Stability against breakup of t p d̄ π⁻

Four point charges move in continuous three-dimensional space, with H = Σ pᵢ²/2mᵢ + Σᵢ<ⱼ qᵢqⱼ/rᵢⱼ and ħ = 1. Particles 1 to 4 are t, d̄, p, π⁻, with charges +1, −1, +1, −1 and masses 26.58, 17.75, 8.88, 1.321 in muon masses, so that energies are in muonic hartree. Only Coulomb forces act, and nothing decays. E is the bottom of the spectrum, at zero total momentum. Labels such as 12 name groups of particles. Is there a bound state, and by how much?

All bounds are rounded outwards (lower ones down, upper ones up). Percentages come from the printed numbers and, except the first trial function's, are rounded down.

By the HVZ theorem the continuum starts at the lowest breakup into two fragments. A trial energy proves binding only against lower bounds on those. A fragment with no attraction counts as 0, and a pair with attraction −g/r and ν = 1/mᵢ + 1/mⱼ has −g²/(2ν). Triples are bounded below by a verified local energy (Barta) or by their pairs. Upper bounds come from Gaussians or from their own breakups. Rounded outwards:
12 (t d̄): g = 1, ν = 1/26.58 + 1/17.75, energy [−5.321397, −5.321396]
14 (t π⁻): g = 1, ν = 1/26.58 + 1/1.321, energy [−0.629228, −0.629227]
23 (d̄ p): g = 1, ν = 1/17.75 + 1/8.88, energy [−2.959445, −2.959444]
34 (p π⁻): g = 1, ν = 1/8.88 + 1/1.321, energy [−0.574968, −0.574967]
123 (t d̄ p): [−5.328720, −5.321396], not shown to be below its pair 12
124 (t d̄ π⁻): [−5.328960, −5.321396], not shown to be below its pair 12
134 (t p π⁻): [−0.670490, −0.668363], at least 6.2% below its pair 14
234 (d̄ p π⁻): [−2.965160, −2.959444], not shown to be below its pair 23

The breakups are:
fragments | their charges | energy
12 + 34 | 0, 0 | [−5.896365, −5.896363]
124 + 3 | −1, +1 | [−5.328960, −5.321396]
123 + 4 | +1, −1 | [−5.328720, −5.321396]
14 + 23 | 0, 0 | [−3.588673, −3.588671]
234 + 1 | −1, +1 | [−2.965160, −2.959444]
134 + 2 | +1, −1 | [−0.670490, −0.668363]
13 + 24 | +2, −2 | 0
The lowest is 12 + 34.

A first trial function is exp(−Σ aᵢⱼrᵢⱼ²), with a₁₂ = 32, a₁₄ = 0.0066, a₂₃ = 0.067, a₃₄ = 0.37 and the rest zero. Its kinetic energy is (3/2)Σaν ≈ (3/2)(32 × 0.09396 + 0.0066 × 0.7946 + 0.067 × 0.1690 + 0.37 × 0.8696) ≈ 5.02. Each ⟨1/r⟩ is √(8/(πΩ)), where Ω is the pair's resistance in a network of conductances aᵢⱼ: Ω₁₂ = 0.03124, Ω₁₃ = 13.63, Ω₁₄ = 15.82, Ω₂₃ = 13.61, Ω₂₄ = 15.79, Ω₃₄ = 2.660. The potential energy is −9.028 + 0.4322 − 0.4012 − 0.4326 + 0.4016 − 0.9784 ≈ −10.01. The total, about −4.99, is 15% short of −5.896365.

Sums of such Gaussians, with every aᵢⱼ locally optimized as a random search adds terms, under a growing cap on their widths, give in ball arithmetic the upper bounds U. Margins are relative, and rounded down.
Gaussians | U | margin below −5.896365 | seconds
1 | −5.0020 | −15.2% | 0.1
3 | −5.7750 | −2.06% | 0.5
8 | −5.8827 | −0.232% | 1.4
20 | −5.895388 | −0.0166% | 3.1
60 | −5.896211 | −0.00262% | 6.6
200 | −5.896300 | −0.00111% | 21

The best U stays 6.3×10⁻⁵ above the fragments' upper bound, with ⟨r₂₄⟩ = 48 in the last trial state. So no binding is found, though these bounds don't exclude it. A separate splitting of H into triples gives E ≥ −6.021, so the binding energy is at most 0.125.